Bounds on the charge gap of 4-vinylbiphenyl in the Hubbard model

The molecule is C₁₄H₁₂, with the SMILES C=Cc1ccc(-c2ccccc2)cc1. Its 14 carbons, numbered in that order, have one π orbital each, and the 15 bonds are 1–2–…–12, 13–14, 3–14, 6–13 and 7–12. The Hamiltonian is H = −t Σ hᵢⱼ + U Σ nᵢ↑nᵢ↓, where hᵢⱼ = Σσ (c†ᵢσ cⱼσ + h.c.) hops along a bond. Here t = 1 and U = 2, so energies are in units of t.

E(N) is the lowest energy of this finite lattice model with N π electrons and any spin. We bound Δ = E(15) + E(13) − 2E(14), the model's ionization energy less its electron affinity.

Bounds are rounded outwards (lower ones down, upper ones up). Differences and percentages come from the printed numbers.

The Hückel levels are ±2.3073, ±2, ±1.5356, ±1 (three times) and ±0.5645, so 14 free electrons close a shell below a gap of 1.1290. Atom by atom, the frontier orbitals are (0.50, 0.28, −0.34, −0.23, 0.20, 0.35, −0.21, −0.23, 0.08, 0.28, 0.08, −0.23, 0.20, −0.23) at −0.5645 and (0.50, −0.28, −0.34, 0.23, 0.20, −0.35, −0.21, 0.23, 0.08, −0.28, 0.08, 0.23, 0.20, 0.23) at 0.5645. The graph is bipartite, so particle–hole symmetry gives E(15) = E(13) + 2.

energy | N = 13 | N = 14 | N = 15 | second difference
free electrons | −18.2503 | −18.8148 | −18.2503 | 1.1290
least interaction energy | 0 | 0 | 2 | 2
best determinant found (upper bounds) | −12.291 | −11.814 | −10.291 | 1.046
matrix-product state (upper bounds) | −13.162 | −12.793 | −11.162 | 1.262

To prove Δ > 0, lower bounds on E(13) and E(15) must add up to more than 2×(−12.793) = −25.586. For each N we minimize ⟨H⟩ over moments for which ⟨A†B⟩ is a positive semidefinite matrix and ⟨A†(Σnᵢ − N)⟩ = 0, averaging over the four permutations of the atoms that preserve H, and verify the dual solution in interval arithmetic. For N = 13 and 15 every multiplet has a member with total Sᶻ = ½, so that is fixed too. Rung 0 draws A and B from 1, cᵢσ, nᵢ, nᵢ↑nᵢ↓, cᵢ↑cᵢ↓ and the spins Sᵢ, and each later rung adds a family, all together with adjoints, spin-rotated images and i ↔ j.

rung | added | most moments | seconds | E(13) ≥ | E(14) ≥ | E(15) ≥ | Δ ≥ | Δ ≤
0 | – | 681 | 1.5 | −18.251 | −18.815 | −16.251 | −8.916 | 13.306
1 | nᵢ↓cᵢ↑ on the 14 atoms | 979 | 2.1 | −13.866 | −13.291 | −11.866 | −0.146 | 2.258
2 | Sᶻᵢcⱼ↑ + S⁻ᵢcⱼ↓ on the 15 bonds | 2035 | 12 | −13.483 | −13.013 | −11.483 | 0.620 | 1.702
3 | Sᶻᵢcₖ↑ + S⁻ᵢcₖ↓ on the 19 pairs i, k two bonds apart | 4193 | 73 | −13.400 | −12.938 | −11.400 | 0.786 | 1.552

Rung 2 is the first to prove Δ > 0. By the last, 14 electrons are favoured over both 13 and 15 for every chemical potential between −12.793 + 13.400 = 0.607 and −11.400 + 12.793 = 1.393. The last brackets on the three energies are 0.238, 0.145 and 0.238 wide, which makes that on Δ 0.766 wide, or 61% of the trial states' |Δ|.

Rung 2 gives these bounds when it is told less about the sector.

rung 2 with | E(13) ≥ | E(14) ≥ | E(15) ≥ | Δ ≥ | Δ ≤
no condition on Sᶻ | −13.542 | −13.013 | −11.542 | 0.502 | 1.702
only ⟨Σnᵢ⟩ = N | −13.542 | −13.013 | −11.542 | 0.502 | 1.702

These are some of the last rung's uncertified moments, with the symmetry-averaged trial states' in brackets.

moment | N = 13 | N = 14 | N = 15
⟨n₁⟩ | 0.898 (0.875) | 1.000 (1.000) | 1.102 (1.125)
⟨n₂⟩ | 0.920 (0.907) | 1.000 (1.000) | 1.080 (1.093)
⟨n₃⟩ | 0.901 (0.888) | 1.000 (1.000) | 1.099 (1.112)
⟨n₄⟩ | 0.933 (0.935) | 1.000 (1.000) | 1.067 (1.065)
⟨n₅⟩ | 0.936 (0.939) | 1.000 (1.000) | 1.064 (1.061)
⟨n₆⟩ | 0.897 (0.878) | 1.000 (1.000) | 1.103 (1.122)
⟨n₇⟩ | 0.931 (0.936) | 1.000 (1.000) | 1.069 (1.064)
Σ⟨nᵢ↑nᵢ↓⟩ | 1.894 (2.089) | 2.396 (2.517) | 2.894 (3.089)

For other values of U rung 2 gives:

U | E(13) | E(14) | E(15) | Δ ≥ | trial Δ | Δ ≤
1 | [−15.580, −15.477] | [−15.625, −15.558] | [−14.580, −14.477] | 0.956 | 1.162 | 1.296
4 | [−10.635, −9.825] | [−9.324, −8.736] | [−6.635, −5.825] | 0.202 | 1.822 | 2.998
8 | [−7.813, −6.600] | [−5.619, −4.905] | [0.187, 1.400] | 2.184 | 4.610 | 6.038
16 | [−5.719, −4.526] | [−3.002, −2.543] | [10.281, 11.474] | 9.648 | 12.034 | 12.952